Two strictly correlated electrons in a triple dot

In the continuous plane, the density ρ is a sum of normalized Gaussians ∝ exp(−a|r − R|²) with centres R on the z axis: weight 0.25 with a = 1 at z = 0, weight 1.5 with a = 4 at z = 2 and weight 0.25 with a = 4 at z = 4.5. At distance d the two electrons repel with 1/d. V is the least mean repulsion of any plan, a joint distribution of their positions with density ρ.

Bounds on V are rounded outwards (lower ones down, upper ones up). Percentages come from the printed numbers.

Let s be the distance from the z axis. Each electron has ⟨z⟩ = 2.062, a variance of 1.45 in z, and ⟨s²⟩ = 0.172. The mean d² is at most 4(1.45 + 0.172), which would need a fixed centre of mass. As 1/d is falling and convex in d², V ≥ 0.392, which misses by 41% of V (in percentages, the best upper bound below stands for V). Independent electrons would repel by 1.66 (uncertified).

Putting them on opposite sides of the axis keeps ρ and maximizes d² = (z − z′)² + (s + s′)², which leaves a transport problem in the half-plane of (z, s). On a mesh, a plan that pairs cells gives an upper bound. A bilinear Kantorovich potential with u(r) + u(r′) ≤ 1/d everywhere gives V ≥ ∫ρu. Both allow for the curvature of 1/d, at most 2/d³, inside the cells, and for the density beyond the mesh.
cells | V ≥ | V ≤ | gap/V | time
18×6 | 0.517 | 0.688 | 26% | 0.3 s
30×10 | 0.631 | 0.667 | 5.5% | 0.6 s
48×16 | 0.6506 | 0.6613 | 1.6% | 3 s
72×24 | 0.6555 | 0.6597 | 0.64% | 18 s
108×36 | 0.65732 | 0.65893 | 0.24% | 150 s

Moving the dots, with their shapes fixed (72×24 cells):
centres | V ≥ | V ≤
0, 0.5, 1.125 | 0.9357 | 0.9406
0, 1, 2.25 | 0.8049 | 0.8091
0, 3, 6.75 | 0.5885 | 0.5928

The rest is uncertified, from the finest mesh. For an electron at a given z, the table has the density per unit length, the mean number to its left, its partner's mean position and distance, u on and off the axis, and half the Hartree potential on the axis, which an independent partner would give. Only the potentials' slopes are comparable.
z | per length | number to the left | partner's z | distance | u, s = 0 | u, s = 0.3 | ½v_H
−0.5 | 0.11 | 0.06 | 2.1 | 2.7 | −0.292 | −0.295 | 0.52
0 | 0.14 | 0.13 | 2.2 | 2.3 | −0.206 | −0.211 | 0.63
0.5 | 0.11 | 0.19 | 2.2 | 1.9 | −0.080 | −0.090 | 0.74
1 | 0.08 | 0.23 | 2.3 | 1.5 | 0.129 | 0.103 | 1.00
1.5 | 0.64 | 0.36 | 2.4 | 1.1 | 0.505 | 0.429 | 1.85
2 | 1.70 | 1.00 | 2.8 | 2.3 | 0.684 | 0.664 | 2.78
2.5 | 0.62 | 1.63 | 1.6 | 1.1 | 0.490 | 0.418 | 1.83
3 | 0.03 | 1.75 | 1.7 | 1.4 | 0.111 | 0.087 | 0.95
3.5 | 0.01 | 1.75 | 1.7 | 1.9 | −0.091 | −0.101 | 0.69
4 | 0.10 | 1.77 | 1.7 | 2.3 | −0.207 | −0.212 | 0.70
4.5 | 0.28 | 1.87 | 1.9 | 2.7 | −0.288 | −0.292 | 0.77

The plan has a correlation coefficient of −0.15 along the axis and −0.63 across it. Its mean d² is 3.88, against the limit of 6.49, and d has mean 1.81 and spread 0.78. With 1.75 electrons below z = 3.25, both lie on one side of it with probability 0.75; the least possible is 0.75, and independence gives 0.78.